Three proposed lower bounds for masses 1, 1 and ∞ and charges −1, −3/4 and 5/4

In the 3D continuum (ħ = 1), three particles with masses 1, 1 and ∞ and charges −1, −3/4 and 5/4 have
H = p₁²/2 + p₂²/2 + 3/(4r₁₂) − 5/(4r₁₃) − 15/(16r₂₃).
E is the bottom of the spectrum, with particle 3 fixed, with no exchange symmetry imposed.
Test these claims.
(a) The state exp(−5r₁₃/4 − 15r₂₃/16) minimizes the rest of H, and any change to it costs energy, so adding its repulsion gives E ≥ −625/512 + (3/4)·0.6669.
(b) In the bare ground state ⟨r₁₂⟩ = 706/343, so Cauchy–Schwarz bounds 3/(4r₁₂) by (3/4)/(706/343) times its projector, and E ≥ −625/512 + (3/4)/(706/343).
(c) In exp(−5r₁₃/4 − 15r₂₃/16), H has a mean of −0.720521 and a variance of 0.1786. Free particles have energy 0, so by Temple's inequality E ≥ −0.720521 − 0.1786/0.720521.

Final and intermediate bounds are rounded outwards (lower ones down, upper ones up) unless marked otherwise, with their coefficients rounded in the safe direction, a claim's repulsion down and a claim's variance up. The gap comes from the printed bounds.

1. A trial state. Any state's mean energy bounds E from above. Put r₁₂ = x + y, r₁₃ = x + z, r₂₃ = y + z, with volume r₁₂r₁₃r₂₃ dx dy dz. For the weight exp(−αx − βy − γz), let Π = αβγ. In units of 1/Π³, the overlap (the integral of 1) is 2(α + β + γ)(αβ + αγ + βγ) − 4Π, and the integral of 1/r₁₂ is 2α²β² + (α + β + γ)Π. By parts, ψ = e^(−F) has ⟨p²⟩ = ⟨∇²F⟩/2. Take ψ = exp(r₁₂/2 − 4r₁₃ − 2r₂₃).
ψ² has (α, β, γ) = (7, 3, 12), Π = 252 and overlap 2·22·141 − 4·252 = 5196. 1/r₁₂ gives 2·21² + 5544 = 6426, 1/r₁₃ gives 2·84² + 5544 = 19656 and 1/r₂₃ gives 2·36² + 5544 = 8136.
Then p₁² gives −(1/2)·6426 + 4·19656 = 75411 and p₂² gives −(1/2)·6426 + 2·8136 = 13059. The kinetic energy is (1/2)·75411 + (1/2)·13059 = 44235 and the net attraction is −(3/4)·6426 + (5/4)·19656 + (15/16)·8136 = 27378.
Multiplying the exponents by λ gives ⟨H⟩ ≤ 8.5133λ² − 5.2690λ. At λ ≈ 0.3095, E ≤ −5.2690²/(4·8.5133) ≤ −0.8152.

2. A bound that holds. Without 3/(4r₁₂) the ground state is exp(−5r₁₃/4 − 15r₂₃/16), at −25/32 − 225/512 = −625/512, and the next level is 675/2048 higher. The bare ground state has ⟨r₁₂⟩ = 3/(5/2) + 3/(15/8) − (3·(5/4)² + 7·(5/4)·(15/16) + 3·(15/16)²)/(2·(35/16)³) = 706/343, so by Cauchy–Schwarz 3/(4r₁₂) is at least (3/4)/(706/343) times its projector. That lifts this one state and leaves the next level where it is.
E ≥ −625/512 + min((3/4)/(706/343), 675/2048) = −1825/2048 ≥ −0.8912.

3. The claims.
(a) comes to −0.7206 (rounded down), and is false: the trial state lies at least 0.0946 below it. A small change costs only at second order, and lowers the repulsion at first order. First-order perturbation theory is an upper bound.
(b) comes to about −0.8563, which the bounds here don't decide. The argument fails. States orthogonal to the bare one get no repulsion from the projector, and start 675/2048 higher, which is less than (3/4)/(706/343) ≈ 0.3644.
(c) comes to −0.9683 (rounded up). That's true, as E ≥ −0.8912, but the argument fails. Temple needs the rest of the spectrum to lie above 0, but a continuum already starts at −25/32.

Result: −0.8912 ≤ E ≤ −0.8152. The gap is 9.3% of the trial state's total binding, 0.8152.